The size of the ground state of a power plus a logarithm, from energies alone

In the continuum in three dimensions, H = −∇² + V(r) (ħ = 1, mass ½), with V(r) = √r + ln r. Without its wavefunction, bound the ground state's kinetic energy ⟨T⟩, ⟨r²⟩, ⟨1/r⟩, the probability P of r < 2.5, and the polarizability α, defined by the second-order shift −½αF² under a potential Fz. Each gap is relative to the middle of its interval.

Bounds are rounded outwards (lower ones down, upper ones up), and the least transition energy Δ is rounded down. Gaps and other percentages come from the printed numbers.

Validated node counts give 2.3172606 < E < 2.3172607 for the ground state, and put the lowest p level above 3.3041766. So every dipole transition costs at least Δ = 0.986915. The Thomas–Reiche–Kuhn sum Σ(Eₙ − E)|⟨n|z|0⟩|² = 1 then gives ⟨r²⟩ ≤ 3/Δ ≤ 3.0398 and ⟨T⟩ ≥ 3Δ/4 ≥ 0.74018 (Bertlmann–Martin).

For any f, the ground-state energy E(δ) of H + δf is concave in δ, with slope ⟨f⟩ at 0. So ⟨f⟩ lies between (E(δ) − E)/δ and (E − E(−δ))/δ, which need only lower bounds on E(±δ) and the upper bound on E. A numerical wavefunction was used to choose the size of δ, but any δ gives valid bounds.

For f = T, which changes the mass:
δ | E(δ) above | lower | E(−δ) above | upper | gap
0.1 | 2.39398 | 0.767 | 2.23317 | 0.841 | 9.2%
0.02 | 2.333150 | 0.794 | 2.301077 | 0.810 | 2.0%
0.004 | 2.3204616 | 0.8002 | 2.3140479 | 0.8032 | 0.37%

For f = r², H − δf is unbounded below, which gives no upper bound:
δ | E(δ) above | lower
0.05 | 2.45306 | 2.71
0.01 | 2.346154 | 2.889
0.002 | 2.3231246 | 2.931

For f = 1/r:
δ | E(δ) above | lower | E(−δ) above | upper | gap
0.1 | 2.40294 | 0.856 | 2.22919 | 0.881 | 2.9%
0.02 | 2.3345857 | 0.8662 | 2.2998402 | 0.8711 | 0.56%
0.004 | 2.3207333 | 0.86815 | 2.3137842 | 0.86913 | 0.11%

For P, f is 1 inside r = 2.5 and 0 outside:
δ | E(δ) above | lower | E(−δ) above | upper | gap
0.1 | 2.405904 | 0.8864 | 2.227699 | 0.8957 | 1.0%
0.02 | 2.3350667 | 0.8903 | 2.2994179 | 0.8922 | 0.21%
0.004 | 2.3208248 | 0.89102 | 2.3136950 | 0.89143 | 0.046%

From ⟨T⟩ ≤ 0.8032, Heisenberg's inequality gives ⟨r²⟩ ≥ 2.25/⟨T⟩ ≥ 2.8012, and its Coulomb version gives ⟨1/r⟩ ≤ √⟨T⟩ ≤ 0.89622. The first is exact for a Gaussian and the second for an exponential. At the uncertified true values, ⟨T⟩ ≈ 0.80171, ⟨r²⟩ ≈ 2.9432 and ⟨1/r⟩ ≈ 0.86863, these two inequalities miss by 4.6% and 3.1%, while the sum rule misses ⟨r²⟩ by 3.3% and ⟨T⟩ by 7.7%.

Altogether 2.931 ≤ ⟨r²⟩ ≤ 3.0398. Since α = 2Σ|⟨n|z|0⟩|²/(Eₙ − E), Cauchy–Schwarz with the sum rule gives α ≥ ⟨r²⟩²/4.5 ≥ 1.90 (Kirkwood), and replacing each denominator by Δ gives α ≤ 2⟨r²⟩/(3Δ) ≤ 2.06.

The same steps for other parameters, each with its own small δ:
- V = √r + 0.2 ln r has Δ = 0.56562 and 0.4242 ≤ ⟨T⟩ ≤ 0.4495, so 5.005 ≤ ⟨r²⟩ ≤ 5.304, which miss the uncertified 5.1882 by 3.5% and 2.2%. Concavity gives ⟨r²⟩ ≥ 5.176, so 5.95 ≤ α ≤ 6.26.
- V = √r + 4 ln r has Δ = 2.6919 and 2.018 ≤ ⟨T⟩ ≤ 2.239, so 1.004 ≤ ⟨r²⟩ ≤ 1.115, which miss the uncertified 1.0686 by 6.0% and 4.3%. Concavity gives ⟨r²⟩ ≥ 1.066, so 0.252 ≤ α ≤ 0.277.
- V = √r + 15 ln r has Δ = 9.1767 and 6.882 ≤ ⟨T⟩ ≤ 7.688, so 0.2926 ≤ ⟨r²⟩ ≤ 0.327, which miss the uncertified 0.31236 by 6.3% and 4.7%. Concavity gives ⟨r²⟩ ≥ 0.3117, so 0.0215 ≤ α ≤ 0.0238.